Quantum bond vibrations in a C₂₇H₁₅⁻ skeleton with seven six-membered rings

In a Su–Schrieffer–Heeger model without Coulomb terms, 28 π electrons in all, each of spin ½, move on 27 carbon atoms, bonded along 1–2–3–4–5–6–7–8–9–10–1, 3–8, 4–20–19–18–17–5, 6–14–15–16–17, 7–11–12–13–14, 13–23–24–25–26–27–22–23, 15–21–22. The one-electron matrix h has −t on each of the 33 bonds, and each t is the coordinate of its own untruncated oscillator, with the potential (t − 1)²/κ and the quantum ω. In units of an unstrained bond's hopping, κ = 0.5 and ω = 0.1. Enclose the ground energy E, counted from the free oscillators' zero-point energy.

Bounds are rounded outwards (lower ones down, upper ones up), and both terms of a bond's energy are rounded so as to lower it. The tables' gaps come from the printed numbers.

At t = 1, det(x + h) = x(x − 1)³(x + 1)³(x²⁰ − 30x¹⁸ + 384x¹⁶ − 2751x¹⁴ + 12154x¹² − 34366x¹⁰ + 62379x⁸ − 70761x⁶ + 46997x⁴ − 16036x² + 2125). The occupied Hückel levels are −2.649, −2.348, −2.086, −1.942, −1.680, −1.470, −1.374, −1.274, −1.000, −1.000, −1.000, −0.694, −0.610, 0, which before rounding give −38.253. A Lewis structure that doubles 2–3, 4–20, 5–17, 6–14, 7–8, 9–10, 11–12, 13–23, 15–16, 18–19, 21–22, 24–25, 26–27, at t = 1.5, gives E ≤ −13·2.5 = −32.5.

At any geometry the electrons' energy is at least −tr|X| + μ, with X = h − μ, and tr|X| ≤ tr(A + XA⁻¹X)/2 for every matrix A > 0. That is quadratic in the t's, so H lies above a set of softened harmonic oscillators. For μ = 0 and a diagonal A, each atom adds −A/2. A bond gains −ct², with c the mean of 1/A on its two atoms, and its ground energy is −c/(1 − κc) + (ω/2)(√(1 − κc) − 1).
A = 2.1, as in McClelland's bound, gives E ≥ −27·1.05 − 33(0.625 + 0.0064) = −49.1862. Better, take A = 1.9 on the 15 atoms with two bonds and 2.3 on the twelve atoms with three bonds:
nine bonds of type 2–2: c = 10/19, 1 − κc = 14/19, energy −0.7143 − 0.0071
twelve bonds of type 2–3: c = 210/437, 1 − κc = 332/437, energy −0.6326 − 0.0065
twelve bonds of type 3–3: c = 10/23, 1 − κc = 18/23, energy −0.5556 − 0.0058
So E ≥ −(15·1.9 + 12·2.3)/2 − 9·0.7214 − 12·0.6391 − 12·0.5614 = −48.9486.

From above, relaxing the bonds to t = 1 + κp, with p the bond order, moves the levels to −3.37, −3.00, −2.70, −2.53, −2.19, −1.89, −1.78, −1.66, −1.33, −1.31, −1.27, −0.93, −0.82, 0, at an elastic cost of 5.649. From the unrounded levels, that determinant gives E ≤ −43.895, and mixing in states with one phonon and one electron–hole pair gives E ≤ −43.979 (60 ms). The unrounded levels' HOMO–LUMO gap goes from 0.610 to 0.823. The tables give upper minus lower bound relative to the upper bound's gain over Hückel, here 5.726. The choice A = |X|, with μ at the Fermi level, makes the inequality exact at one geometry. At the relaxed one its diagonal is 1.76, 1.73, 2.01, 2.02, 1.99, 2.01, 1.99, 2.02, 1.72, 1.77, 1.73, 1.72, 2.01, 1.99, 2.07, 1.59, 2.07, 1.68, 1.79, 1.69, 1.59, 2.07, 2.00, 1.73, 1.75, 1.77, 1.70. The first two rows are worked above, and each later bound is a separate certificate with a full matrix A.
A | E ≥ | gap
a number | −49.1862 | 91%
by number of bonds | −48.9486 | 87%
|X| with every t ≈ 1.29 | −44.298 | 5.6%
|X| at the relaxed geometry | −44.249 | 4.7%
optimized (1 s) | −44.236 | 4.5%

At the relaxed geometry the comparison potential touches the true one and is convex, so for classical nuclei that geometry is the global minimum (to 10⁻⁶ in energy). The optimized A leaves frequencies of 0.66 to 0.88 times ω. Against the determinant it loses 0.341, 2.1% of that in the potential's minimum and 97.9% in zero-point energy, while the phonon admixture gains 0.084. Uncertified:
bonds | Hückel p | relaxed t | mean t in the lower bound
1–2, 9–10, 18–19, 24–25 | 0.69 | 1.35 | 1.35
1–10 | 0.63 | 1.31 | 1.31
2–3, 8–9, 23–24 | 0.60 | 1.30 | 1.30
3–4 | 0.43 | 1.20 | 1.20
3–8 | 0.55 | 1.29 | 1.28
4–5 | 0.55 | 1.28 | 1.28
4–20 | 0.61 | 1.31 | 1.31
5–6 | 0.50 | 1.25 | 1.25
5–17 | 0.51 | 1.25 | 1.25
6–7 | 0.54 | 1.28 | 1.27
6–14 | 0.54 | 1.27 | 1.27
7–8 | 0.44 | 1.21 | 1.21
7–11 | 0.59 | 1.29 | 1.29
11–12 | 0.71 | 1.36 | 1.35
12–13 | 0.57 | 1.28 | 1.28
13–14 | 0.56 | 1.29 | 1.28
13–23 | 0.46 | 1.22 | 1.22
14–15 | 0.47 | 1.23 | 1.23
15–16, 15–21 | 0.58 | 1.29 | 1.29
16–17, 21–22 | 0.57 | 1.29 | 1.28
17–18, 22–27 | 0.55 | 1.27 | 1.27
19–20 | 0.65 | 1.32 | 1.32
22–23 | 0.51 | 1.26 | 1.26
25–26 | 0.62 | 1.30 | 1.30
26–27 | 0.71 | 1.37 | 1.36

one change | range of relaxed t | E ≥, relaxed A | E ≥, optimized A | E ≤ | gap
ω = 0.03 | as above | −44.002 | −43.999 | −43.921 | 1.4%
ω = 0.3 | as above | −44.955 | −44.880 | −44.121 | 13%
ω = 0.5 | as above | −45.662 | −45.491 | −44.238 | 21%
ω = 1 | as above | −47.428 | −46.923 | −44.469 | 39%
κ = 0.1 | 1.04 to 1.07 | −39.460 | −39.458 | −39.401 | 5.0%
κ = 0.2 | 1.08 to 1.14 | −40.662 | −40.658 | −40.547 | 4.8%
κ = 0.3 | 1.12 to 1.22 | −41.860 | −41.854 | −41.692 | 4.7%
κ = 1.2 | 1.44 to 1.91 | unstable | −52.522 | −51.971 | 4.0%
κ = 1.5 | 1.53 to 2.16 | unstable | −56.071 | −55.397 | 3.9%